Bounds on ground-state correlations in the site-dependent Hubbard model on the decorated diamond lattice at n = 1

Spin-½ electrons move on an infinite three-dimensional lattice with sites A, B, C, D, E and F in each cell. Each cell's bonds, with the far end's cell offset in brackets, are A–C, B–C, B–D, B–E, B–F, D–A(1,0,0), E–A(0,1,0), F–A(0,0,1). Coordination numbers are 4 for A and B, and 2 for C, D, E and F.

  H = −Σ_bonds t T_ij + Σ_sites (U/2) q_i²,

with T_ij = Σ_σ (c†_iσ c_jσ + h.c.) and q_i = n_i − 1. Here t = 1; U = −4 on A and B; U = 2 on C, D, E and F. There is n = 1 electron per site, and e is the ground-state energy per site. What can be proved about ⟨q(C000)²⟩ and ⟨S(A000)·S(C000)⟩, with S_i the spin at i, and about other local means, in any ground state averaged over the translations and point symmetries of H? Sites are named by position, so B100 is site B of cell (1,0,0).

Bounds and proved ranges are rounded outwards (lower ends down, upper ends up). Percentages and ratios come from the printed numbers.

Averaging also over spin rotations and the particle–hole symmetry changes none of the means bounded here. The state's expectation values (moments) have the given density, and obey four more kinds of constraint. Minimizing and maximizing a mean over all symmetric moments that do so is a semidefinite program, whose dual certifies the range.

Positivity: ⟨O†O⟩ ≥ 0 for every O on one bond, and for all linear combinations of the following. Operators are taken from windows: those of radius 0 to 4, counted in bonds, around the site C000 hold 1, 3, 9, 15 and 33 sites. The largest supplies c_i; b_i. That of radius 3 supplies S_i; {n_i, n_i²}; c_i c_i; c†_i c_j; c_i c_j; q_i c_j; S_i c_j; c†_i c_j c_j; S_i S_j; S_i b_j. Here a pair i, j is a bond; b_iσ = (2n_i,−σ − 1)c_iσ. Adjoints and all spin components are included. Positivity is also imposed for all O on the sites B000 C000 D000 E000. These involve 694 moments and give e ≥ −1.4532.

Energy: a ground state lies below every trial state. Uncorrelated sites, filled at random so as to minimize just the on-site terms, have energy −2/3. A Hartree–Fock state (local spins up to 0.28, a net spin of 0.17 per site) gives e ≤ −1.3724. Separate rods holding 7/8 of the bonds, in matrix-product states of bond dimension 50, give e ≤ −1.2172. So the moments' energy is held below −1.3724.

Stationarity: ⟨[H, O]⟩ = 0 for every number-conserving O. A search among O of low degree gave 16 independent equations with no new moments, raising the bound to −1.4518. Examples follow. We write P_ij = c†_i↑ c†_i↓ c_j↓ c_j↑ + h.c., X_ij = Σ_σ (c†_iσ c_jσ + h.c.)(n_i,−σ − ½), Y_ij = Σ_σ (c†_iσ c_jσ + h.c.)(n_i,−σ − n_j,−σ)², S_ij = ½ c†_i σ c_j + h.c. (σ being the Pauli matrices) and R_kij = c†_k↑ c†_k↓ (c_i↓ c_j↑ + c_j↓ c_i↑) + h.c.
O = Σ_σ (n_i,−σ − ½) c†_iσ c_jσ − h.c., with i = C100, j = A100, gives after merging equivalent terms
  −1 + 2⟨q(C100)²⟩ + 1.5⟨T(A100,C100)⟩ − ⟨q(A100) q(C100)⟩ + 4⟨S(A100)·S(C100)⟩ + 2⟨P(A100,C100)⟩ − 2⟨Y(A100,C100)⟩ + 3⟨X(D000,C100)⟩ − 0.5⟨q(C100) T(A100,B100)⟩ + 2⟨S(C100)·S(A100,B100)⟩ + ⟨R(C100,A100,B100)⟩ = 0.
Without stationarity, the moments found at the lowest and highest ⟨q(C000)²⟩ make it −0.76 and 0.47.
O = Σ_σ (n_i,−σ − ½) c†_iσ c_jσ − h.c., with i = A100, j = C100, gives after merging equivalent terms
  −1 + 2⟨q(A100)²⟩ + ⟨X(A100,B100)⟩ − 1.5⟨T(A100,C100)⟩ − ⟨q(A100) q(C100)⟩ + 4⟨S(A100)·S(C100)⟩ + 2⟨P(A100,C100)⟩ + ⟨Y(A100,C100)⟩ − 1.5⟨q(A100) T(D000,C100)⟩ + 6⟨S(A100)·S(D000,C100)⟩ + 3⟨R(A100,D000,C100)⟩ = 0.
Without stationarity, the moments found at the lowest and highest ⟨q(C000)²⟩ make it 0.02 and 0.11.

Stability: the state is a ground state of H − μN for some chemical potential μ, so ⟨O†[H − μN, O]⟩ ≥ 0. This is imposed for linear combinations of one-site operators from the window of radius 3. Particle–hole symmetry allows μ = 0, so they may add or remove particles. For Hermitian O it is the sum rule ⟨[O, [H, O]]⟩ ≥ 0:
  O = q(C000) gives 2⟨T(A000,C000)⟩ ≥ 0.

The table has the proved ranges as constraints are added, and then as some are weakened again.
constraints | ⟨q(C000)²⟩ | ⟨S(A000)·S(C000)⟩ | seconds
single bonds and energy | 0.068 to 0.929 | −0.697 to 0.020 | <0.1
positivity and energy | 0.169 to 0.439 | −0.162 to −0.013 | 7
+ stationarity | 0.209 to 0.413 | −0.130 to −0.031 | 7
+ stability | 0.209 to 0.408 | −0.118 to −0.033 | 8
no energy ceiling | 0.140 to 0.426 | −0.118 to −0.012 | 8
no energy ceiling and no stability | 0.000 to 1.000 | −0.265 to 0.250 | 6
For ⟨q(C000)²⟩, stationarity narrows the range by 24%, and stability then narrows it by 2.5%. With no ceiling it is 1.4 times as wide, and there stability cuts 71% of the range. For ⟨S(A000)·S(C000)⟩, stationarity narrows the range by 34%, and stability then narrows it by 14%. With no ceiling it is 1.2 times as wide, and there stability cuts 79% of the range.

With all constraints, the proved ranges are these, beside uncertified values.
mean | bonds apart | proved range | best trial state
⟨q(C000)²⟩ | 0 | 0.209 to 0.408 | 0.348
⟨q(A000)²⟩ | 0 | 0.579 to 0.699 | 0.495
⟨T(A000,C000)⟩ | 1 | 0.786 to 0.936 | 0.956
⟨S(A000)·S(C000)⟩ | 1 | −0.118 to −0.033 | −0.099
⟨S(C000)·S(D000)⟩ | 2 | −0.157 to 0.159 | 0.079
⟨S(A000)·S(B000)⟩ | 2 | −0.057 to 0.052 | 0.003
⟨q(A000) q(C000)⟩ | 1 | −0.235 to 0.005 | −0.114
⟨q(C000) q(D000)⟩ | 2 | −0.074 to 0.144 | −0.012
⟨q(A000) q(B000)⟩ | 2 | −0.351 to 0.298 | −0.0001
⟨P(A000,C000)⟩ | 1 | 0.013 to 0.198 | 0.114

The sign of the spin correlation is antiferromagnetic for ⟨S(A000)·S(C000)⟩, and left open for ⟨S(C000)·S(D000)⟩ and ⟨S(A000)·S(B000)⟩. The ranges prove, for instance, ⟨q(A000)²⟩ > ⟨q(C000)²⟩. The best trial state, which need not be stationary or stable, lies outside the range for ⟨q(A000)²⟩ and ⟨T(A000,C000)⟩. The energy itself is known to 11% of the 0.7057 gained over the uncorrelated sites: −1.4518 ≤ e ≤ −1.3724.